Ground-state bootstrap of a pair of double wells

On the whole of ℝ², with ħ = 1, H = ½(p_x² + p_y²) + V and
  V = −(x² + y²) + 0.5(x⁴ + y⁴) + 0.25(x − y)² + 0.5(x + y).
Bound the ground energy E₀ on both sides.

Bounds, including derived ones, are rounded outwards (lower ones down, upper ones up). Widths and growth factors come from the printed numbers, and keep two significant digits.

Expanded, V = 0.5x⁴ + 0.5y⁴ − 0.75x² − 0.5xy − 0.75y² + 0.5x + 0.5y. The ground state is invariant under (x, y) → (y, x). The partial derivatives of V are
  V_x = 2x³ − 1.5x − 0.5y + 0.5
  V_y = 2y³ − 0.5x − 1.5y + 0.5
Stationarity, ⟨[H, O]⟩ = 0, gives
  O = xp_x: ⟨p_x²⟩ = 2⟨x⁴⟩ − 1.5⟨x²⟩ − 0.5⟨xy⟩ + 0.5⟨x⟩
  O = p_x: 2⟨x³⟩ − 1.5⟨x⟩ − 0.5⟨y⟩ + 0.5 = 0
So E₀ = ⟨ε⟩, with ε = 1.5x⁴ + 1.5y⁴ − 1.5x² − xy − 1.5y² + 0.75x + 0.75y.

Every state has ⟨O†O⟩ ≥ 0, and the ground state also has ⟨O†[H, O]⟩ ≥ 0, as O cannot lower its energy. For O = ∂_x + W, with a polynomial W, these are ⟨P⟩ ≥ 0 and ⟨N⟩ ≥ 0, where
  P = xV_x + W² − W_x, N = ½V_xx − 2WV_x + 0.5|∇W|², and likewise in the other variables.

From below:
  O = ∂_x + 0.8 + 0.6x − 0.4y − 0.5x² − 0.3y²: P₁ = 2.25x⁴ + 0.3x²y² + 0.09y⁴ − 0.6x³ + 0.4x²y − 0.36xy² + 0.24y³ − 1.94x² − 0.98xy − 0.32y² + 2.46x − 0.64y + 0.04
  O = ∂_y + 0.8 − 0.4x + 0.6y − 0.3x² − 0.5y²: P₂ = 0.09x⁴ + 0.3x²y² + 2.25y⁴ + 0.24x³ − 0.36x²y + 0.4xy² − 0.6y³ − 0.32x² − 0.98xy − 1.94y² − 0.64x + 2.46y + 0.04
  ε − 0.5P₁ − 0.5P₂ = 0.33x⁴ − 0.3x²y² + 0.33y⁴ + 0.18x³ − 0.02x²y − 0.02xy² + 0.18y³ − 0.37x² − 0.02xy − 0.37y² − 0.16x − 0.16y − 0.04
This equals −0.6 + vᵀGv, where the positive pivots of G's Gaussian elimination show that it is a sum of squares:
  v = (y², x², y, x, 1), G = [0.33, −0.15, 0.09, −0.01, −0.214; −0.15, 0.33, −0.01, 0.09, −0.214; 0.09, −0.01, 0.058, −0.01, −0.08; −0.01, 0.09, −0.01, 0.058, −0.08; −0.214, −0.214, −0.08, −0.08, 0.56], pivots ≈ 0.33, 0.26, 0.030, 0.020, 0.014
Hence E₀ ≥ −0.6.

From above:
  O = ∂_x + 2.1x: N₃ = −8.4x⁴ + 9.3x² + 2.1xy − 2.1x + 1.455
  O = ∂_y + 2.1y: N₄ = −8.4y⁴ + 2.1xy + 9.3y² − 2.1y + 1.455
  −ε − 0.2N₃ − 0.2N₄ + 0.1V_x + 0.1V_y = 0.18x⁴ + 0.18y⁴ + 0.2x³ + 0.2y³ − 0.36x² + 0.16xy − 0.36y² − 0.53x − 0.53y − 0.482
This equals −1.4 + vᵀGv:
  v = (y², x², y, x, 1), G = [0.18, 0, 0.1, 0, −0.25; 0, 0.18, 0, 0.1, −0.25; 0.1, 0, 0.14, 0.08, −0.265; 0, 0.1, 0.08, 0.14, −0.265; −0.25, −0.25, −0.265, −0.265, 0.918], pivots ≈ 0.18, 0.18, 0.084, 0.0087, 0.030
Hence E₀ ≤ 1.4.

Give weight 1 to x and y and weight 2 to each momentum. Both conditions, for all O up to a total weight, and stationarity, for products of two such O, form a semidefinite program in the moments. Its least and greatest ⟨H⟩ bound E₀, and its duals are checked exactly. The width between the bounds is relative to the zero-point energy, E₀ − min V ≈ 2.04.

constraints | free moments | lower | upper | width | seconds
⟨V⟩ with position moments only | 8 | −2.0562 | none | — | 0.02
weight 2, without ⟨O†[H, O]⟩ ≥ 0 | 7 | −0.48 | none | — | 0.02
weight 2 (8 operators) | 10 | −0.48 | 0.99 | 0.72 | 0.04
weight 3 (16 operators) | 20 | −0.046 | 0.11 | 0.076 | 0.05
weight 4 (30 operators) | 30 | −0.01957 | −0.0093 | 0.0050 | 0.1
weight 5 (50 operators) | 48 | −0.0192165 | −0.019186 | 1.5×10⁻⁵ | 0.7
weight 6 (80 operators) | 65 | −0.01921504 | −0.01921487 | 8.3×10⁻⁸ | 2

Trial states give E₀ ≤ −0.008 (Hartree product) and E₀ ≤ −0.01921501 (44 oscillator states a variable). The bootstrap's upper bound passes the first at weight 4.

With constraints left out at weight 4, each bound's distance from the opposite end of the best interval, [−0.01921504, −0.01921501], grows by the factor in brackets:

restriction | lower | upper
momenta appear in no product | −0.059 (×110) | 0.97 (×100)
no product of two momenta | −0.0205 (×3.6) | −0.005 (×1.4)
no O above weight 2 mixes variables | −0.01993 (×2.0) | −0.0008 (×1.9)
⟨O†[H, O]⟩ ≥ 0 only to weight 3, stationarity kept | −0.032 (×36) | 0.091 (×11)
⟨O†O⟩ only to weight 3 | −0.0272 (×22) | 0.064 (×8.4)

The same constraints bound other means. The further columns are uncertified.

mean of | certified at weight 4 | a loose optimum at weight 2, without ⟨O†[H, O]⟩ ≥ 0 | Hartree product state
x | [−0.687, −0.672] | −0.12 | −0.69
x² | [0.8107, 0.8190] | 1.02 | 0.82
xy | [0.501, 0.518] | 0.55 | 0.47
x⁴ | [1.308, 1.330] | 1.11 | 1.32
p_x² | [0.812, 0.830] | 0.34 | 0.83

The covariance of x and y is in [0.029, 0.067], so they are correlated. The variance of x is at least 0.338, so the dipole sum rule makes its polarizability at least 4 × 0.338² ≥ 0.456. The harmonic approximation min V + ½Σω, with min V ≈ −2.056 and ω ≈ 2.31, 2.52, gives 0.359, which is provably too high.